Lower bounds from smaller clusters, for a biexciton with hole masses 3 and 2 and electron mass 1

Four point charges move in continuous three-dimensional space, with H = Σ pᵢ²/2mᵢ + Σᵢ<ⱼ qᵢqⱼ/rᵢⱼ and ħ = 1. Particles 1 to 4 have charges +1, +1, −1, −1 and masses 3, 2, 1, 1. E is the bottom of the spectrum, at zero total momentum, with identical particles symmetric in space. Labels such as 13 name groups of particles. Bound E by splitting H.

Bounds are rounded outwards (lower ones down, upper ones up), with each ν in the sums over pairs rounded down. Gaps, and percentages of them, come from the printed numbers.

If H is split into pieces, E is at least the sum of their ground energies. An attraction −g/r with kinetic energy νk²/2, where the momentum k is conjugate to the separation, has the ground energy −g²/(2ν). An isolated pair has ν = 1/mᵢ + 1/mⱼ:
attracting pairs | g | ν | energy alone
13, 14 | 1 | 4/3 | −0.375
23, 24 | 1 | 1.5 | −1/3

Drop the repulsions (12, 34) and divide each particle's kinetic energy equally among its attractions. Rounded down, the pairs get ν₁₃ = ν₁₄ = 2/3; ν₂₃ = ν₂₄ = 0.75, so E ≥ −½[2 × 1/(2/3) + 2 × 1/0.75] ≥ −2.8334. Better, particle 1 gives 0.5 to 13 and 0.5 to 14; 2 gives 0.5 to 23 and 0.5 to 24; 3 gives 0.54 to 13 and 0.46 to 23; 4 gives 0.54 to 14 and 0.46 to 24. Then ν₁₃ = ν₁₄ = 0.7066; ν₂₃ = ν₂₄ = 0.71, and E ≥ −½[2 × 1/0.7066 + 2 × 1/0.71] ≥ −2.8237.

At zero total momentum p₁ can be eliminated, and any combination Σcₙpₙ with cⱼ − cᵢ = 1 (and c₁ = 0) is conjugate to the separation of i and j. A semidefinite program picks
k₁₃ = 0.422p₂ + p₃ + 0.253p₄, ν₁₃ = 0.973
k₁₄ = 0.422p₂ + 0.253p₃ + p₄, ν₁₄ = 0.973
k₂₃ = −0.485p₂ + 0.515p₃ − 0.151p₄, ν₂₃ = 1.03
k₂₄ = −0.485p₂ − 0.151p₃ + 0.515p₄, ν₂₄ = 1.03
To three decimals, Σνk² is 0.831p₂² + 1.332p₃² + 1.332p₄² + 0.665p₂·p₃ + 0.665p₂·p₄ + 0.664p₃·p₄, and twice the kinetic energy is 0.833p₂² + 1.333p₃² + 1.333p₄² + 0.667p₂·p₃ + 0.667p₂·p₄ + 0.667p₃·p₄. Unrounded, the latter minus the former is positive semidefinite. So E ≥ −½[2 × 1/0.973 + 2 × 1/1.03] ≥ −1.9987.

A triple can also keep part of a repulsion. Each takes a positive part of the kinetic form, which fixes its three ν (rounded here, with their shares of the isolated values; the rest of each is spent in triples that lack that pair). Its energy is at least inf (hφ)/φ for its Hamiltonian h and any φ > 0 (Barta). Here log φ is a polynomial of 255 terms in compactified distances, and Bernstein expansions verify the infimum. With optimized shares:
134: potential −0.48/r₁₃ − 0.48/r₁₄ + 0.54/r₃₄, with ν₁₃ = 0.5423 (41%), ν₁₄ = 0.5423 (41%), ν₃₄ = 0.1427 (7.1%). Its pair 13 alone would have −0.2124, and the triple is above −0.21526.
234: potential −0.41/r₂₃ − 0.41/r₂₄ + 0.46/r₃₄, with ν₂₃ = 0.5355 (36%), ν₂₄ = 0.5355 (36%), ν₃₄ = 0.0639 (3.2%). Its pair 23 alone would have −0.1570, and the triple is above −0.16177.
123 (and likewise 124): potential −0.52/r₁₃ − 0.59/r₂₃ + 0.5/r₁₂, with ν₁₃ = 0.7494 (56%), ν₂₃ = 0.8964 (60%), ν₁₂ = 0.0532 (6.4%). Its pair 23 alone would have −0.1942, and the triple is above −0.23137.
So E ≥ −0.21526 − 0.16177 − 2 × 0.23137 ≥ −0.8398.

Alternatively, keep all six forces. At each distance R of its nuclei, a hydrogen molecule's electrons lie above the clamped curve W(R), which includes 1/R and is bounded below separately. Let −ε(s) be the resulting lower bound on the nuclear motion sk²/2 + W, so that ε(0) = 1.1746. Let 3 and 4 play the molecule's electrons, with an inverse mass of at least a = 1, and keep only the relative motion of 1 and 2, whose inverse masses, rounded down, add up to ν = 0.8333. Scaling gives s = ν/a ≥ 0.83, and E ≥ −ε/a = −1.0118/1 ≥ −1.0118. Better, give a share θ of the whole potential to this molecule, with a = 0.99, and the rest to a second, of opposite charges, in which 1 and 2 play the electrons, with inverse mass b = 0.3333. What is left lets the nuclei vibrate with s = (0.8333 − 2b)/a ≥ 0.16 and (2 − 2a)/b ≥ 0.06. So E ≥ −1.0707θ²/a − 1.1066(1 − θ)²/b, whose maximum, near θ = 0.754, is at least −0.8158. The value ε = 1.0118 isn't set by the well, but is all that is proved about W beyond R = 170.

From above, 200 correlated Gaussians give E ≤ −0.7370, in ball arithmetic. Relative to that energy:
pieces | E ≥ | gap | seconds
pairs, equal shares | −2.8334 | 284% | –
pairs, tuned shares | −2.8237 | 283% | –
pairs, mixed momenta | −1.9987 | 171% | 0.03
triples | −0.8398 | 14% | 63
one hydrogen molecule | −1.0118 | 37% | –
two hydrogen molecules | −0.8158 | 11% | –
Thus −0.8158 ≤ E ≤ −0.7370, from the row for two hydrogen molecules. Triples close 92% of the gap that pairs leave.

The rest is uncertified. The triples' own trial energies add up to −0.8351, so up to about 4.6% of their gap comes from bounding them, and the rest from the splitting. With the repulsions dropped, the best triples would give about −1.93. In the Gaussian state the repulsion is 0.336 (12) and 0.321 (34), or 52% of the pairs' gap of 1.2617. Each triple's mean in that state exceeds its bound. The last column is the loss, relative to |E|, of the best splitting without that triple and its copies.
triple | mean | excess, over all copies | loss without it
134 | −0.18453 | 0.03073 | 18%
234 | −0.13285 | 0.02892 | 15%
123 (×2) | −0.20982 | 0.04310 | 71%

The relaxations' optimal ⟨1/r⟩, beside the Gaussian state's:
pairs | coupling | pairs' optimum | triples' optimum | Gaussians
12 | +1 | dropped | 0.33 | 0.336
13, 14 | −1 | 1.03 | 0.59 | 0.558
23, 24 | −1 | 0.971 | 0.54 | 0.508
34 | +1 | dropped | 0.26 | 0.321